Free energy of a spin-1/2 Heisenberg cluster on a 3×4 patch of the triangular lattice

Quantum spins a, b, c, d, e, f, g, h, i, j, k, l of size 1/2 have H = ΣJ S·S′ = 3 (a·b + a·e + b·c + c·d + c·h + d·h + e·i + e·j + f·g + h·l + i·j + j·k + k·l) + a·f + b·f + b·g + c·g + e·f + f·j + f·k + g·h + g·k + g·l. With ħ and Boltzmann's constant 1, bound F = −T ln Z at T = 3.

Bounds are rounded outwards (lower ones down, upper ones up), and the gaps between them come from the printed numbers.

There are 2¹² = 4096 states. With X = S(S + 1) = 3/4, the means mₙ of Hⁿ over them are m₁ = 0, m₂ = ΣJ²XX′/3 = (13×9×(3/4)² + 10×(3/4)²)/3 = 381/16 and, with twelve triangles, m₃ = (2/3)ΣΠ(JX) − ΣJ³XX′/6 = (2/3)(10×81/64 + 2×729/64) − (3249/16)/6 = −327/32. Exact integer traces give the next ones as 378825/256, −510285/256, 553855077/4096, −2908201905/8192.

Adding angular momenta, 3 b·(a + c) ≥ −3, 3 e·(a + i + j) ≥ −15/4, f·(a + b + e + j + k) ≥ −7/4, g·(b + c + h + k + l) ≥ −7/4, 3 (c·d + c·h + d·h) ≥ −9/4, 3 f·g ≥ −9/4, 3 l·(h + k) ≥ −3 and 3 j·(i + k) ≥ −3, so H ≥ −83/4. Parallel spins give the ceiling 49/4.

Z/4096 is the mean over the spectrum of φ(x) = exp(−(1/3)x), whose derivatives alternate in sign. A Gauss, Radau or Lobatto rule replaces the spectrum by a few weighted nodes with the same first K moments. It fixes none, one or both of those two ends as nodes, and the others are the roots of an orthogonal polynomial. By Hermite's remainder it overestimates Z if it has a node at −83/4, and otherwise underestimates it.
K = 2: Radau gives (381/7270) φ(−83/4) + 0.9476 φ(381/332) ≈ 52.876 + 0.646, so F ≥ −36.894.
   Radau gives 0.8630 φ(−381/196) + (381/2782) φ(49/4) ≈ 1.650 + 0.002, so F ≤ −26.459.
K = 3: Lobatto gives 0.020683 φ(−83/4) + 0.8841 φ(−0.8342) + 0.09524 φ(49/4) ≈ 20.868 + 1.168 + 0.002, so F ≥ −34.232.
   Gauss, from the roots of 2032x² + 872x − 48387, gives 0.4780 φ(−5.099) + 0.5220 φ(4.670) ≈ 2.616 + 0.110, so F ≤ −27.961.
K = 4: Radau, from the roots of x² − 1.5604x − 21.529, gives 0.0051725 φ(−83/4) + 0.56849 φ(−3.9249) + 0.42634 φ(5.4853) ≈ 5.219 + 2.103 + 0.068, so F ≥ −30.954.
   Radau, from the roots of x² + 3.98252x − 16.9051, gives 0.32225 φ(−6.5597) + 0.6398 φ(2.577) + 0.03796 φ(49/4) ≈ 2.8695 + 0.2710 + 0.0006, so F ≤ −28.387.
K = 5: Lobatto, from the roots of x² + 2.06572x − 18.5042, gives 0.0021386 φ(−83/4) + 0.40627 φ(−5.4568) + 0.5628 φ(3.391) + 0.02881 φ(49/4) ≈ 2.1577 + 2.5048 + 0.1817 + 0.0005, so F ≥ −29.687.
   Gauss, from the roots of x³ + 1.227x² − 61.62x − 19.01, gives 0.17005 φ(−8.3412) + 0.6134 φ(−0.3071) + 0.2165 φ(7.421) ≈ 2.742 + 0.680 + 0.018, so F ≤ −28.659.
K = 6: Radau, from the roots of x³ − 1.3337x² − 57.620x + 36.129, gives 0.0007065 φ(−83/4) + 0.23535 φ(−7.2725) + 0.5940 φ(0.6222) + 0.1699 φ(7.984) ≈ 0.713 + 2.658 + 0.483 + 0.012, so F ≥ −29.010.
   Radau, from the roots of x³ + 6.0724x² − 42.321x − 100.91, gives 0.10534 φ(−9.426) + 0.53106 φ(−2.000) + 0.34789 φ(5.354) + 0.015711 φ(49/4) ≈ 2.439 + 1.034 + 0.058 + 0.0003, so F ≤ −28.738.

Twenty traces took 41 s. Gaps are relative to −T ln 4096 − F, which is 3.83 at the last row's midpoint, and some odd K are skipped.
K | F ≥ | F ≤ | gap
6 | −29.010 | −28.738 | 7.1%
7 | −28.848 | −28.772 | 2.0%
8 | −28.799 | −28.781 | 0.47%
9 | −28.7875 | −28.7836 | 0.10%
10 | −28.78504 | −28.78424 | 0.021%
12 | −28.784427 | −28.784400 | 0.00070%
14 | −28.78440617 | −28.78440555 | 1.6×10⁻⁵%
For the lower bound at K = 6, the bond-by-bond floor −147/4 gives −30.942, and the floor −15.10 from a certified diagonalization gives −28.860.

The susceptibility has χT = tr M²e^(−H/T)/Z, with M = ΣSᶻ. The same rules bound that trace, on the spectrum weighted by M², and it is divided by the opposite bound on Z. The mean of M² over all states is ΣX/3 = 3, that of M²H is (2/9)ΣJXX′ = 49/8, and higher powers of H give 651/8, 50203/128, 1406193/256, 73002229/2048. With K = 12:
T | F ≥ | F ≤ | χT ≥ | χT ≤
12 | −100.812 | −100.811 | 2.525 | 2.526
6 | −51.895 | −51.894 | 2.124 | 2.125
3 | −28.785 | −28.784 | 1.528 | 1.529
3/2 | −19.18 | −19.14 | 0.87 | 0.92
3/4 | −17.73 | −15.88 | 0.03 | 10.77